Lower bounds from smaller clusters, for charges (+1, −1, +3, −3) of masses (10, 2, 1, 1)

Four point charges move in continuous three-dimensional space, with H = Σ pᵢ²/2mᵢ + Σᵢ<ⱼ qᵢqⱼ/rᵢⱼ and ħ = 1. Particles 1 to 4 have charges +1, −1, +3, −3 and masses 10, 2, 1, 1. E is the bottom of the spectrum, at zero total momentum. Labels such as 12 name groups of particles. Bound E by splitting H.

Bounds are rounded outwards (lower ones down, upper ones up). Gaps, and percentages of them, come from the printed numbers.

If H is split into pieces, E is at least the sum of their ground energies. An attraction −g/r with kinetic energy νk²/2, where the momentum k is conjugate to the separation, has the ground energy −g²/(2ν). An isolated pair has ν = 1/mᵢ + 1/mⱼ:
attracting pairs | g | ν | energy alone
12 | 1 | 0.6 | −5/6
14 | 3 | 1.1 | −45/11
23 | 3 | 1.5 | −3
34 | 9 | 2 | −20.25

Drop the repulsions (13, 24) and divide each particle's kinetic energy equally among its attractions. Rounded down, the pairs get ν₁₂ = 0.3; ν₁₄ = 0.55; ν₂₃ = 0.75; ν₃₄ = 1, so E ≥ −½[1/0.3 + 9/0.55 + 9/0.75 + 81/1] ≥ −56.349. Better, particle 1 gives 0.42 to 12 and 0.58 to 14; 2 gives 0.24 to 12 and 0.76 to 23; 3 gives 0.11 to 23 and 0.89 to 34; 4 gives 0.43 to 14 and 0.57 to 34. Then ν₁₂ = 0.162; ν₁₄ = 0.488; ν₂₃ = 0.49; ν₃₄ = 1.46, and E ≥ −½[1/0.162 + 9/0.488 + 9/0.49 + 81/1.46] ≥ −49.232.

At zero total momentum p₁ can be eliminated, and any combination Σcₙpₙ with cⱼ − cᵢ = 1 (and c₁ = 0) is conjugate to the separation of i and j. A semidefinite program picks
k₁₂ = p₂ + 0.307p₃ + 0.247p₄, ν₁₂ = 0.258
k₁₄ = 0.309p₂ + 0.652p₃ + p₄, ν₁₄ = 0.692
k₂₃ = −0.545p₂ + 0.455p₃ + 0.216p₄, ν₂₃ = 0.873
k₃₄ = −0.093p₂ − 0.567p₃ + 0.433p₄, ν₃₄ = 1.862
To three decimals, Σνk² is 0.599p₂² + 1.098p₃² + 1.098p₄² + 0.201p₂·p₃ + 0.2p₂·p₄ + 0.199p₃·p₄, and twice the kinetic energy is 0.6p₂² + 1.1p₃² + 1.1p₄² + 0.2p₂·p₃ + 0.2p₂·p₄ + 0.2p₃·p₄. Unrounded, the latter minus the former is positive semidefinite. So E ≥ −½[1/0.258 + 9/0.692 + 9/0.873 + 81/1.862] ≥ −35.347.

A triple can also keep part of a repulsion. Each takes a positive part of the kinetic form, which fixes its three ν (rounded here, with their shares of the isolated values; the rest of each is spent in triples that lack that pair). Its energy is at least inf (hφ)/φ for its Hamiltonian h and any φ > 0 (Barta). Here log φ is a polynomial of 255 terms in compactified distances, and Bernstein expansions verify the infimum. With optimized shares:
124: potential −0.45/r₁₂ − 0.03/r₁₄ + 0.03/r₂₄, with ν₁₂ = 0.26154 (44%), ν₁₄ = 0.02725 (2.5%), ν₂₄ = 0.14955 (10%). Its pair 12 alone would have −0.3871, and the triple is above −0.3885.
123: potential −0.55/r₁₂ − 0.03/r₂₃ + 0.03/r₁₃, with ν₁₂ = 0.3218 (54%), ν₂₃ = 0.1938 (13%), ν₁₃ = 0.0161 (1.5%). Its pair 12 alone would have −0.4700, and the triple is above −0.4708.
234: potential −2.97/r₂₃ − 4.41/r₃₄ + 2.97/r₂₄, with ν₂₃ = 0.9420 (63%), ν₃₄ = 0.9805 (49%), ν₂₄ = 0.2408 (16%). Its pair 34 alone would have −9.917, and the triple is above −9.9457.
134: potential −2.97/r₁₄ − 4.59/r₃₄ + 2.97/r₁₃, with ν₁₄ = 0.9012 (82%), ν₃₄ = 1.0194 (51%), ν₁₃ = 0.2640 (24%). Its pair 34 alone would have −10.33, and the triple is above −10.3734.
So E ≥ −0.3885 − 0.4708 − 9.9457 − 10.3734 ≥ −21.179.

From above, the separately calculated fragments 12 + 34 give E ≤ −21.083, which 200 correlated Gaussians don't improve. Relative to that energy:
pieces | E ≥ | gap | seconds
pairs, equal shares | −56.349 | 167% | –
pairs, tuned shares | −49.232 | 134% | –
pairs, mixed momenta | −35.347 | 68% | 0.02
triples | −21.179 | 0.46% | 48
Thus −21.179 ≤ E ≤ −21.083, from the row for triples. Triples close 99% of the gap that pairs leave.

The rest is uncertified. The triples' own trial energies add up to −21.115, so up to about 67% of their gap comes from bounding them, and the rest from the splitting. With the repulsions dropped, the best triples would give about −34.5. The last column is the loss, relative to |E|, of the best splitting without that triple and its copies.
triple | loss without it
124 | under 0.5%
123 | under 0.5%
234 | 19%
134 | 28%